Ising model on the breathing kagome lattice, with J₁, J₂, J₃, J₄, J₄′ and J₅

The infinite breathing kagome lattice has sites (0,0), (2,0), (0,2), repeated with periods (5,0) and (0,5), with metric R² = x² + xy + y². Each site has a spin σ = ±1, and H = Σ J σᵢσⱼ, counting each pair once, with couplings labelled by symmetry class.

class | R² | example | pairs per site
1 | 4 | (0,0) to (2,0) | 1
2 | 9 | (−3,0) to (0,0) | 1
3 | 19 | (−3,0) to (0,2) | 2
4 | 25 | (0,0) to (5,0) | 2
4′ | 25 | (0,2) to (5,2) | 1
5 | 39 | (0,0) to (5,2) | 2

Bound the ground-state energy per site, E₀, for (J₁, J₂, J₃, J₄, J₄′, J₅) = (10, −5, −2, −2, −2, 2), (3, 2, 1, 1, 1, −1), (3, 2, 1, 2, 1, 1), (8, 5, 3, −1, 1, −2) and (12, 3, 3, 2, 2, 1).

With spatial averages C = ⟨σᵢσⱼ⟩, the energy per site is E = J₁C₁ + J₂C₂ + 2J₃C₃ + 2J₄C₄ + J₄′C₄′ + 2J₅C₅. An inequality that holds in every state of a small cluster can be averaged over all the cluster's symmetry images. That makes it a linear constraint on these moments in any configuration, periodic or not. Below, a, b, c, … are the values on a cluster's sites, in order, and brackets give the classes of their pairs. Each step adds a constraint that the last optimum violates, and minimizes E again. The steps were picked from a wider search, with the final certificate known.

For (10, −5, −2, −2, −2, 2), E = 10C₁ − 5C₂ − 4C₃ − 4C₄ − 2C₄′ + 4C₅. Term by term, E ≥ −29 at the moments (C₁, C₂, C₃, C₄, C₄′, C₅) = (−1, 1, 1, 1, 1, −1).
On the triangle a (−3,0), b (0,0), c (0,2) [bc in class 1; ab in 2; ac in 3], ⟨(b+c−a)²⟩ = 3 + 2C₁ − 2C₂ − 2C₃ ≥ 1, as the sum is odd, so L₁ = 1 + C₁ − C₂ − C₃ ≥ 0. It was −2 at the last optimum; now linear programming gives E ≥ −21 at (−1, 1, −1, 1, 1, −1).
On the equilateral triangle a (0,0), b (2,0), c (0,2) [all pairs in class 1], (a+b+c)² ≥ 1 gives L₂ = 1 + 3C₁ ≥ 0. It was −2; now E ≥ −17 at (−1/3, 1, −1/3, 1, 1, −1).
On (2,−5), (−5,0), (0,2) [all pairs in class 5], (a+b+c)² ≥ 1 gives L₃ = 1 + 3C₅ ≥ 0. It was −2; now E ≥ −43/3 at (−1/3, 1, −1/3, 1, 1, −1/3).
On (−3,0), (0,0), (2,0) [bc in 1; ab in 2; ac in 4], (b+c−a)² ≥ 1 gives L₄ = 1 + C₁ − C₂ − C₄ ≥ 0. It was −4/3; now E ≥ −13 at (−1/3, −1/3, 1, 1, 1, −1/3).
On (0,0), (−5,2), (0,2) [ac in 1; ab in 3; bc in 4′], (a−b+c)² ≥ 1 gives L₅ = 1 + C₁ − C₃ − C₄′ ≥ 0. It was −4/3; now E ≥ −31/3 at (−1/3, −1/3, 1, 1, −1/3, −1/3).
On (0,0), (5,0), (0,2) [ac in 1; bc in 3; ab in 4], (a−b+c)² ≥ 1 gives L₆ = 1 + C₁ − C₃ − C₄ ≥ 0. It was −4/3; now E ≥ −29/3 at (−1/3, 1/3, 1/3, 1/3, 1/3, −1/3).
On a (0,0), b (2,0), c (5,0), d (0,2), e (5,2) [ab, ad, bd, ce in 1; bc in 2; be, cd in 3; ac in 4; de in 4′; ae in 5], ⟨(a+b−c+d−e)²⟩ = 5 + 8C₁ − 2C₂ − 4C₃ − 2C₄ − 2C₄′ − 2C₅ ≥ 1, so L₇ = 2 + 4C₁ − C₂ − 2C₃ − C₄ − C₄′ − C₅ ≥ 0. It was −2/3; now E ≥ −9 at (−1/3, 1, −1/3, −1/3, 1, −1/3).
On (2,0), (5,0), (0,5) [ab in 2; ac in 3; bc in 4′], (a−b+c)² ≥ 1 gives L₈ = 1 − C₂ + C₃ − C₄′ ≥ 0. It was −4/3; now E ≥ −26/3 at (−1/3, 2/3, 0, 0, 1/3, −1/3).
The certificate is E + 26/3 = (3/4)L₁ + (23/12)L₃ + (9/4)L₄ + (7/4)L₇ + (1/4)L₈, in which no term is negative. From above, a search of periodic cells suggests σ = −1 only where 3x − y ≡ 0, 1, 5, 8, 11, 13, 16, 20, 23, 25, 28, 36 mod 40 (24-site cell). Per cell 16 of 24, 4 of 24, 24 of 48, 24 of 48, 8 of 24 and 32 of 48 pairs are antiparallel, which matches the optimum, so E₀ = −26/3.
Relative to the ordering energy (a uniformly random configuration’s energy minus this one’s), 26/3, the gap went 235%, 142%, 96%, 65%, 50%, 19%, 12%, 3.8%, 0, and dropping one constraint reopens it to 3.8% (L₁), 42% (L₃), 35% (L₄), 12% (L₇) or 3.8% (L₈). For general couplings the multipliers are (6J₄ + 2J₄′ − 3J₂ − 2J₃)/4 on L₁, (J₁ + 2J₃ + 2J₄ + J₄′)/3 on L₂, (J₂ − 2J₃ − 2J₄ − 2J₄′ + 8J₅)/12 on L₃, (2J₃ + 2J₄′ − J₂ − 6J₄)/4 on L₄, (J₂ − 2J₃ − 2J₄ − 2J₄′)/4 on L₇ and (2J₃ + 2J₄ − J₂ − 2J₄′)/4 on L₈. Varying J₃ alone, the proof holds for −2 ≤ J₃ ≤ −1/2. Above −1/2 the structure is beaten by σ = +1 only where y ≡ 2 mod 5 (3-site cell), with moments (−1/3, −1/3, −1/3, 1, 1, −1/3).

For (3, 2, 1, 1, 1, −1), E = 3C₁ + 2C₂ + 2C₃ + 2C₄ + C₄′ − 2C₅. With L₁ to L₈, E ≥ −10 at (−1/3, −1, −1, −1, −1, 1).
On the sites of L₆, (a+b+c)² ≥ 1 gives L₉ = 1 + C₁ + C₃ + C₄ ≥ 0. It was −4/3; now E ≥ −22/3 at (−1/3, −1, −1, 1/3, −1, 1).
On (0,0), (5,2), (2,5) [bc in 2; ab, ac in 5], (b+c−a)² ≥ 1 gives L₁₀ = 1 + C₂ − 2C₅ ≥ 0. It was −2; now E ≥ −16/3 at (−1/3, −1, −1, 1/3, −1, 0).
On (0,−3), (−3,0), (0,0) [all pairs in class 2], (a+b+c)² ≥ 1 gives L₁₁ = 1 + 3C₂ ≥ 0. It was −2; now E ≥ −14/3 at (−1/3, −1/3, −1, 1/3, −1, 1/3).
On the sites of L₅, (a+b+c)² ≥ 1 gives L₁₂ = 1 + C₁ + C₃ + C₄′ ≥ 0. It was −4/3, but (−1/3, −1/3, 1/3, −1, −1, 1/3) still reaches −14/3.
On (0,0), (5,0), (0,5) [ab, ac in 4; bc in 4′], (a+b+c)² ≥ 1 gives L₁₃ = 1 + 2C₄ + C₄′ ≥ 0. It was −2; now E ≥ −4 at (−1/3, −1/3, −1/3, −1/3, −1/3, 1/3).
On a (0,0), b (2,0), c (5,0), d (0,2), e (0,5) [ab, ad, bd in 1; bc, de in 2; be, cd in 3; ac, ae in 4; ce in 4′], ⟨(a+b+c+d+e)²⟩ = 5 + 6C₁ + 4C₂ + 4C₃ + 4C₄ + 2C₄′ ≥ 1, so L₁₄ = 2 + 3C₁ + 2C₂ + 2C₃ + 2C₄ + C₄′ ≥ 0. It was −4/3; now E ≥ −10/3 at (−1/3, 1/3, −1/3, −1/3, −1/3, 2/3).
The certificate is E + 10/3 = (1/6)L₂ + (2/3)L₉ + L₁₀ + (1/3)L₁₂ + (1/6)L₁₃ + (1/2)L₁₄. Take σ = −1 only where x − y ≡ 0, 2, 5, 8, 13, 17 mod 20 (12-site cell). Per cell 8 of 12, 4 of 12, 16 of 24, 16 of 24, 8 of 12 and 4 of 24 pairs are antiparallel, which matches the optimum, so E₀ = −10/3.
Relative to the ordering energy, 10/3, the gap went 200%, 120%, 60%, 40%, 40%, 20%, 0, and dropping one constraint reopens it to 2.2% (L₂), 6.7% (L₉), 20% (L₁₀), 10% (L₁₂), 8.0% (L₁₃) or 20% (L₁₄). As C₃ = −1/3 − (1/3)L₂ + (2/3)L₉ + (1/3)L₁₂ − (1/3)L₁₃, any configuration within ε of E₀ has −1/3 − 2ε ≤ C₃ ≤ −1/3 + ε.

For (3, 2, 1, 2, 1, 1), E = 3C₁ + 2C₂ + 2C₃ + 4C₄ + C₄′ + 2C₅. With L₁ to L₁₄, E ≥ −94/21 at (−1/7, −1/3, 1/21, −19/21, 17/21, −1/3).
On the sites of L₄, (a+b+c)² ≥ 1 gives L₁₅ = 1 + C₁ + C₂ + C₄ ≥ 0. It was −8/21; now E ≥ −38/9 at (1/9, −1/3, −1/3, −7/9, 5/9, −1/3).
On a (0,−3), b (−5,0), c (0,0), d (−5,2), e (0,2) [bd, ce in 1; ac in 2; ab, cd in 3; ad, ae, bc in 4; de in 4′; be in 5], ⟨(a+b+c+d+e)²⟩ = 5 + 4C₁ + 2C₂ + 4C₃ + 6C₄ + 2C₄′ + 2C₅ ≥ 1, so L₁₆ = 2 + 2C₁ + C₂ + 2C₃ + 3C₄ + C₄′ + C₅ ≥ 0. It was −8/9; now E ≥ −10/3 at (−1/3, −1/3, −1/3, −1/3, 1, −1/3).
The certificate is E + 10/3 = (1/3)L₃ + L₁₅ + L₁₆. Take σ = −1 only where x − y ≡ 0, 2, 7, 8, 13, 15 mod 20 (12-site cell). Per cell 8 of 12, 8 of 12, 8 of 24, 16 of 24, 8 of 12 and 16 of 24 pairs are antiparallel, and the moments are (−1/3, −1/3, 1/3, −1/3, −1/3, −1/3), so E₀ = −10/3.
Relative to the ordering energy, 10/3, the gap went 34%, 27%, 0, and dropping one constraint reopens it to 20% (L₃), 8.0% (L₁₅) or 27% (L₁₆). The simpler choice of σ = −1 only where x − y ≡ 0, 7, 8 mod 15 (9-site cell) has moments (−1/3, −1/3, 1, −1/3, −1/3, −1/3), so the certificate's nonzero term is L₁₆ = 4/3, and it lies 4/3 above the lower bound.

For (8, 5, 3, −1, 1, −2), E = 8C₁ + 5C₂ + 6C₃ − 2C₄ + C₄′ − 4C₅. With L₁ to L₁₆, E ≥ −40/3 at (−1/3, −1/3, −1, 1, 1/3, 1/3).
On (5,0), (0,2), (2,5) [all pairs in class 3], (a+b+c)² ≥ 1 gives L₁₇ = 1 + 3C₃ ≥ 0. It was −2; now E ≥ −10 at (−1/3, −1/3, −1/3, 1, −1/3, 1/3).
On the sites of L₁₃, (b+c−a)² ≥ 1 gives L₁₈ = 1 − 2C₄ + C₄′ ≥ 0. It was −4/3; now E ≥ −26/3 at (−1/3, −1/3, −1/3, 7/9, 5/9, 1/3).
On (0,0), (0,2), (5,2) [ab in 1; bc in 4′; ac in 5], (a+b−c)² ≥ 1 gives L₁₉ = 1 + C₁ − C₄′ − C₅ ≥ 0. It was −2/9, but (−1/3, −1/3, −1/3, 2/3, 1/3, 1/3) still reaches −26/3.
On a (2,0), b (5,0), c (0,2), d (5,2), e (0,7) [ac, bd in 1; ab in 2; ad, bc in 3; ce, de in 4; cd in 4′; ae, be in 5], ⟨(a+b+c+d−e)²⟩ = 5 + 4C₁ + 2C₂ + 4C₃ − 4C₄ + 2C₄′ − 4C₅ ≥ 1, so L₂₀ = 2 + 2C₁ + C₂ + 2C₃ − 2C₄ + C₄′ − 2C₅ ≥ 0. It was −4/3; now E ≥ −22/3 at (−1/3, −1/3, −1/3, 0, 1/3, 1/3).
On a (0,−3), b (−3,0), c (0,0), d (2,0), e (0,2) [cd, ce, de in 1; ab, ac, bc in 2; ad, be in 3; ae, bd in 4], ⟨(a+b+c+d+e)²⟩ = 5 + 6C₁ + 6C₂ + 4C₃ + 4C₄ ≥ 1, so L₂₁ = 2 + 3C₁ + 3C₂ + 2C₃ + 2C₄ ≥ 0. It was −2/3; now E ≥ −62/9 at (−1/3, −1/3, −1/3, 1/3, 5/9, 1/9).
On a (0,−3), b (−5,0), c (−3,0), d (0,0), e (2,0), f (−5,2), g (0,2), add these lines, whose means follow the arrows:
  bc + bf + cf + de + dg + eg → 6C₁
  ac + ad + cd → 3C₂
  ab + ae → 2C₃
  −fg → −C₄′
  −(bg + ef) → −2C₅
Over 2⁷ states the least sum is −4, so L₂₂ = 4 + 6C₁ + 3C₂ + 2C₃ − C₄′ − 2C₅ ≥ 0. It was −4/9; now E ≥ −20/3 at (−1/3, −1/3, −1/3, 1/3, 1/3, 0).
The certificate is E + 20/3 = (1/6)L₂ + (1/6)L₁₁ + (1/3)L₁₇ + (3/2)L₂₀ + (1/2)L₂₁ + (1/2)L₂₂. Take σ = −1 only where 4x + y ≡ 0, 3, 7, 8, 12, 13 mod 20 (12-site cell). Per cell 8 of 12, 8 of 12, 16 of 24, 8 of 24, 4 of 12 and 12 of 24 pairs are antiparallel, which matches the optimum, so E₀ = −20/3.
Relative to the ordering energy, 20/3, the gap went 100%, 50%, 30%, 30%, 10%, 3.3%, 0, and dropping one constraint reopens it to 0.91% (L₂), 2.7% (L₁₁), 4.4% (L₁₇), 30% (L₂₀), 3.3% (L₂₁) or 3.3% (L₂₂). The simpler choice of σ = −1 only where 2x + y ≡ 2, 4, 7 mod 10 (6-site cell) has moments (−1/3, −1/3, −1/3, 2/3, 1/3, −1/3), so the certificate's nonzero terms are L₂₁ = 2/3 and L₂₂ = 2/3, and it lies (1/2)·(2/3) + (1/2)·(2/3) = 2/3 above the lower bound.

For (12, 3, 3, 2, 2, 1), E = 12C₁ + 3C₂ + 6C₃ + 4C₄ + 2C₄′ + 2C₅. With L₁ to L₂₂, E ≥ −22/3 at (−1/3, 0, −1/3, 0, −1/3, −1/3).
On a (0,0), b (2,0), c (5,0), d (0,2), e (5,2), f (0,5), g (2,5) [ab, ad, bd, ce, fg in 1; bc, df, eg in 2; be, bf, cd, cg, dg, ef in 3; ac, af in 4; bg, cf, de in 4′; ae, ag in 5], ⟨(a+b+c+d+e+f+g)²⟩ = 7 + 10C₁ + 6C₂ + 12C₃ + 4C₄ + 6C₄′ + 4C₅ ≥ 1, so L₂₃ = 3 + 5C₁ + 3C₂ + 6C₃ + 2C₄ + 3C₄′ + 2C₅ ≥ 0. It was −7/3; now E ≥ −59/9 at (−1/3, 1/9, −1/3, −1/3, 5/9, −1/3).
On a (0,−5), b (0,−3), c (−5,0), d (−3,0), e (0,0), f (2,0), g (−5,2), k (0,2), add:
  cd + cg + dg + ef + ek + fk → 6C₁
  bd + be + de → 3C₂
  bc + bf + dk + eg → 4C₃
  bg + bk + ce + df → 4C₄
  gk − ac → 0, in class 4′
  af + ck + fg → 3C₅
Over 2⁸ states the least sum is −4, so L₂₄ = 4 + 6C₁ + 3C₂ + 4C₃ + 4C₄ + 3C₅ ≥ 0. It was −4/3; now E ≥ −397/63 at (−1/3, 1/9, −17/63, −25/63, 11/63, 1/9).
On a (0,−5), b (2,−5), c (0,−3), d (−5,0), e (−3,0), f (0,0), g (2,0), k (−5,2), l (0,2), add:
  5(ab + dk + gl) + 3(ac + bc + de + ek + fg + fl) → 33C₁
  3(ce + cf + ef) → 9C₂
  3(ae + bf + cd + cg + el + fk) → 18C₃
  3(af + be + ck + cl + df + eg) → 18C₄
  2(ad + bg + kl) → 6C₄′
  ag + ak + bd + bl + dl + gk → 6C₅
Over 2⁹ states the least sum is −18, so L₂₅ = 6 + 11C₁ + 3C₂ + 6C₃ + 6C₄ + 2C₄′ + 2C₅ ≥ 0. It was −16/21; now E ≥ −6 at (−1/3, 0, −1/3, −1/6, 1/3, 0).
The certificate is E + 6 = (35/24)L₂ + (1/6)L₁₇ + (1/16)L₂₁ + (3/8)L₂₃ + (1/8)L₂₄ + (7/16)L₂₅. Take σ = −1 only where 2x − y ≡ 0, 3, 8, 10, 15, 18, 24, 25, 29, 34, 39 mod 40 (24-site cell). Per cell 16 of 24, 12 of 24, 32 of 48, 28 of 48, 8 of 24 and 24 of 48 pairs are antiparallel, which matches the optimum, so E₀ = −6.
Relative to the ordering energy, 6, the gap went 22%, 9.3%, 5.0%, 0, and dropping one constraint reopens it to 14% (L₂), 1.1% (L₁₇), 0.57% (L₂₁), 17% (L₂₃), 1.9% (L₂₄) or 5.0% (L₂₅). In this structure (0,7) and (0,27) and their periodic copies can each change at no cost, and no two share a term, so the residual entropy is at least (1/12) ln 2 per site.

The searches whose results were kept took 0.4 s.